Density-matrix bounds for HAsO as the As–O bond stretches, (10e, 8o)

The model geometry is Cs, with these bond lengths in Å: As–O 1.63; As–H 1.57. Angle: H–As–O 102°. From there As–O is set to r = 1.4, 1.63, 2, 2.4, 2.8 and 3.3 Å, the pieces moving rigidly. At each point H is the Coulomb Hamiltonian of 10 electrons in the 8 natural orbitals of a ¹A′ CASSCF/cc-pVDZ solution, with 16 inner orbitals (12 a′, 4 a″) kept full. This finite model is defined by its integrals in double precision, and its lower bounds say nothing about the continuum.

Orbitals at 1.63 Å (Cs labels; main atomic weights; outer means beyond the valence shells):
1 (a′): mainly s; O 2s 67%, As 4s 26%
2 (a′): mixed; As 4s 51%, O 2s 22%
3 (a′): O 2p
4 (a′): σ(As–O); O 2p 70%, As 4p 26%
5 (a″): π(As–O); O 2p 67%, As 4p 32%
6 (a″): π*(As–O); As 4p 61%, O 2p 32%
7 (a′): σ*(As–O); As 4p 46%, O 2p 20%, non-valence 17%
8 (a′): outer O p

E(r) is H's lowest singlet eigenvalue, in millihartree (mEh) from −2309.544 hartree. The correlation energy will mean its depth below the restricted Hartree–Fock solution of H that is reached from Φ, the closed-shell determinant of these orbitals with most weight in that state. How do the lower bounds hold up along this path, and do MP2 or coupled cluster fall below them?

Energy bounds are rounded outwards (lower ones down, upper ones up), and MP2, CCSD and CCSD(T) energies towards E. The bounds' gaps, and the percentages that follow, come from the printed numbers.

⟨H⟩ is linear in the one- and two-electron density matrices (the moments), so its minimum under conditions that every state obeys is a lower bound, here certified in interval arithmetic. The minimizing moments are called the optimum. With annihilators a, occupations n = a†a and their total N, ⟨B†B⟩ ≥ 0 for any linear combination B of monomials aa (D), a†a† (Q) or a†a (G). For aaa (T1) or a†aa (T2), the three-electron terms cancel in ⟨B†B + BB†⟩ ≥ 0. The moments are spin-invariant, and obey the sum rules ⟨X(N − 10)⟩ = ⟨XS_z⟩ = 0 for X = 1 or a†a.

Full CI gives the trial state Ψ (¹A′), which is numerically exact, so the gaps below are the lower bounds' own slack.
r | natural occupations | weight of Φ | correlation energy | E ≤
1.4 Å | 2.00 2.00 1.98 1.98 1.95 0.05 0.02 0.02 | 0.95 | 110 | −48.287
1.63 Å | 2.00 2.00 1.97 1.97 1.92 0.08 0.04 0.02 | 0.93 | 132 | −133.153
2 Å | 2.00 1.99 1.98 1.92 1.77 0.24 0.08 0.02 | 0.84 | 179 | −87.432
2.4 Å | 2.00 2.00 1.98 1.80 1.46 0.54 0.20 0.01 | 0.65 | 220 | −24.19
2.8 Å | 2.00 2.00 1.99 1.51 1.18 0.82 0.49 0.01 | 0.42 | 208 | 4.364
3.3 Å | 2.00 2.00 1.99 1.24 1.05 0.95 0.76 0.01 | 0.27 | 203 | 13.561

Lower bounds, with each gap as a share of the correlation energy:
r | DQ | DQG | DQG+T1 | DQG+T1+T2
1.4 Å | −584 (487%) | −53.45 (4.7%) | −51.89 (3.3%) | −48.648 (0.33%)
1.63 Å | −784 (493%) | −140.66 (5.7%) | −138.50 (4.1%) | −133.767 (0.47%)
2 Å | −865 (434%) | −100.23 (7.1%) | −96.61 (5.1%) | −88.802 (0.77%)
2.4 Å | −894 (395%) | −37.72 (6.2%) | −33.90 (4.4%) | −26.22 (0.92%)
2.8 Å | −921 (445%) | −5.66 (4.8%) | −1.96 (3.0%) | 2.770 (0.77%)
3.3 Å | −969 (484%) | 8.55 (2.5%) | 11.07 (1.2%) | 13.126 (0.21%)
mean seconds | 0.3 | 0.5 | 1.1 | 7.3

Next is the DQG optimum, uncertified. An eigenvalue is the least value of a condition's mean square over B with coefficients of norm 1 (– if above −10⁻⁵). At 2.8 Å another singlet is so close that the optimum may resemble a mixture of states.
r | DQG gap | largest difference from Ψ's occupations | T1 eigenvalue | T2 eigenvalue | gap closed by T1
1.4 Å | 5.163 | 0.0076 | −0.0021 | −0.0034 | 30%
1.63 Å | 7.507 | 0.014 | −0.0034 | −0.0053 | 29%
2 Å | 12.798 | 0.023 | −0.0095 | −0.021 | 28%
2.4 Å | 13.53 | 0.061 | −0.026 | −0.039 | 28%
2.8 Å | 10.024 | 0.039 | −0.038 | −0.062 | 37%
3.3 Å | 5.011 | 0.060 | −0.050 | −0.078 | 50%

At 1.63 Å, Ψ has the leading weights |22222000⟩ 0.930, |22220200⟩ 0.026, |22211110⟩ 0.014 (digits are occupations of that point's natural orbitals, in order). The DQG optimum violates T2, for example on orbitals 3 [O 2p], 7 [σ*(As–O)] and 8 [outer O p]. For B = a†₇↑a₈↑a₃↑ (braces are anticommutators), {B†, B} = n₃↑(1−n₇↑)n₈↑ + (1−n₃↑)n₇↑(1−n₈↑) = n₇↑ − n₃↑n₇↑ + n₃↑n₈↑ − n₇↑n₈↑ has the mean 0.0011 in Ψ, but −0.0010 in that optimum. Alone, this inequality gives E ≥ −140.56, closing 1.3% of the gap.

That optimum also violates T1, for example on orbitals 3 [O 2p], 4 [σ(As–O)] and 8 [outer O p]. For B = a₈↑a₄↑a₃↑, {B†, B} = n₃↑n₄↑n₈↑ + (1−n₃↑)(1−n₄↑)(1−n₈↑) = 1 − n₃↑ − n₄↑ − n₈↑ + n₃↑n₄↑ + n₃↑n₈↑ + n₄↑n₈↑ has the mean 0.0005 in Ψ, but −0.0008 in that optimum. Alone, this inequality gives E ≥ −140.57, closing 1.2% of the gap.

At 2.4 Å, where the DQG gap is largest in mEh, Ψ has the leading weights |22222000⟩ 0.653, |22220200⟩ 0.211, |22211110⟩ 0.051. The DQG optimum violates T2, for example on orbitals 4 [σ(As–O)], 5 [π(As–O)], 6 [π*(As–O)] and 7 [σ*(As–O)]. Take B₁ = a†₇↓a₇↑a₆↑ and B₂ = a†₅↓a₇↑a₄↑.
rounded mean of | Ψ | DQG
{B₁†, B₁} = n₆↑n₇↑(1−n₇↓) + (1−n₆↑)(1−n₇↑)n₇↓ = n₇↓ + n₆↑n₇↑ − n₆↑n₇↓ − n₇↑n₇↓ | 0.003 | 0.004
{B₂†, B₂} = n₄↑(1−n₅↓)n₇↑ + (1−n₄↑)n₅↓(1−n₇↑) | 0.001 | −0.002
{B₁†, B₂} = [n₇↑ + (1−n₇↑)]a†₅↓a†₆↑a₇↓a₄↑ = a†₅↓a†₆↑a₇↓a₄↑ | 0.000 | 0.009
The last column's −0.002 for B₂ is already impossible, and the cross term makes it worse. For B = B₁ − B₂, ⟨B†B + BB†⟩ = 0.004 − 0.002 − 2×0.009 = −0.016, against 0.004 in Ψ. Alone, this 2×2 block gives E ≥ −37.45, closing 2.0% of the gap.

That optimum also violates T1, for example on orbitals 4 [σ(As–O)], 5 [π(As–O)], 6 [π*(As–O)] and 7 [σ*(As–O)]. Take B₁ = a₇↓a₇↑a₄↑ and B₂ = a₇↑a₆↑a₅↓.
rounded mean of | Ψ | DQG
{B₁†, B₁} = n₄↑n₇↑n₇↓ + (1−n₄↑)(1−n₇↑)(1−n₇↓) = 1 − n₄↑ − n₇↑ − n₇↓ + n₄↑n₇↑ + n₄↑n₇↓ + n₇↑n₇↓ | 0.002 | 0.003
{B₂†, B₂} = n₅↓n₆↑n₇↑ + (1−n₅↓)(1−n₆↑)(1−n₇↑) | 0.001 | −0.001
{B₁†, B₂} = −[n₇↑ + (1−n₇↑)]a†₄↑a†₇↓a₆↑a₅↓ = −a†₄↑a†₇↓a₆↑a₅↓ | 0.000 | −0.009
The last column's −0.001 for B₂ is already impossible, and the cross term makes it worse. For B = B₁ + B₂, ⟨B†B + BB†⟩ = 0.003 − 0.001 − 2×0.009 = −0.016, against 0.003 in Ψ. Alone, this 2×2 block gives E ≥ −37.48, closing 1.8% of the gap.

At 3.3 Å, Ψ has the leading weights |22222000⟩ 0.275, |22220200⟩ 0.234, |22211110⟩ 0.217. The DQG optimum violates T2, for example on orbitals 4 [σ(As–O)], 5 [π(As–O)], 6 [π*(As–O)] and 7 [σ*(As–O)]. Take B₁ = a†₆↓a₇↑a₅↑ and B₂ = a†₇↓a₇↑a₄↑.
rounded mean of | Ψ | DQG
{B₁†, B₁} = n₅↑(1−n₆↓)n₇↑ + (1−n₅↑)n₆↓(1−n₇↑) = n₆↓ − n₅↑n₆↓ + n₅↑n₇↑ − n₆↓n₇↑ | 0.377 | 0.469
{B₂†, B₂} = n₄↑n₇↑(1−n₇↓) + (1−n₄↑)(1−n₇↑)n₇↓ | 0.146 | 0.039
{B₁†, B₂} = −[n₇↑ + (1−n₇↑)]a†₅↑a†₇↓a₆↓a₄↑ = −a†₅↑a†₇↓a₆↓a₄↑ | 0.232 | 0.184
In the last column the cross term's size exceeds the Cauchy–Schwarz limit √(0.469×0.039) = 0.135. For B = B₁ − 2B₂, ⟨B†B + BB†⟩ = 0.469 + 4×0.039 − 4×0.184 = −0.111, against 0.033 in Ψ. Alone, this 2×2 block, the better of two tried, gives E ≥ 8.80, closing 5.0% of the gap.

MP2, CCSD (iterated from the CISD amplitudes) and CCSD(T) are floating-point values for the same H, on the restricted Hartree–Fock solution that Φ relaxes to. A value below a lower bound is marked with the first rung that shows it. A – means that the method was not run, the reference being too poor, or did not converge. A ? means that the printed bounds do not decide. Unmarked values lie above E.
r | HOMO–LUMO gap (hartree) | MP2 | CCSD | CCSD(T)
1.4 Å | 0.82 | −48.58 ? | −47.04 | −47.56
1.63 Å | 0.65 | −138.2 < DQG+T1+T2 | −130.8 | −131.68
2 Å | 0.39 | −100.7 < DQG | −81.1 | −83.8
2.4 Å | 0.31 | 116.6 | −11.4 | −115.9 < DQG
2.8 Å | 0.30 | 180.6 | – | –
3.3 Å | 0.28 | 189.4 | – | –
MP2 is below this H's exact energy at 1.63 Å and 2 Å, at 2 Å by at least −88.802 − (−100.7) = 11.898 mEh (6.6% of the correlation energy). CCSD(T) is below this H's exact energy at 2.4 Å, by at least −26.22 − (−115.9) = 89.68 mEh (41% of the correlation energy).

One point's lower bound and another's upper bound enclose E(3.3 Å) − E(1.63 Å), which the trial energies put at 146.714.
conditions | at least | at most | width over that
DQG | 8.55 − (−133.153) = 141.703 | 13.561 − (−140.66) = 154.221 | 8.5%
DQG+T1 | 11.07 − (−133.153) = 144.223 | 13.561 − (−138.50) = 152.061 | 5.3%
DQG+T1+T2 | 13.126 − (−133.153) = 146.279 | 13.561 − (−133.767) = 147.328 | 0.71%
DQG proves that 1.63 Å is the lowest of these points in this orbital space, whereas DQ cannot rule out 1.4 Å, 2 Å, 2.4 Å, 2.8 Å or 3.3 Å.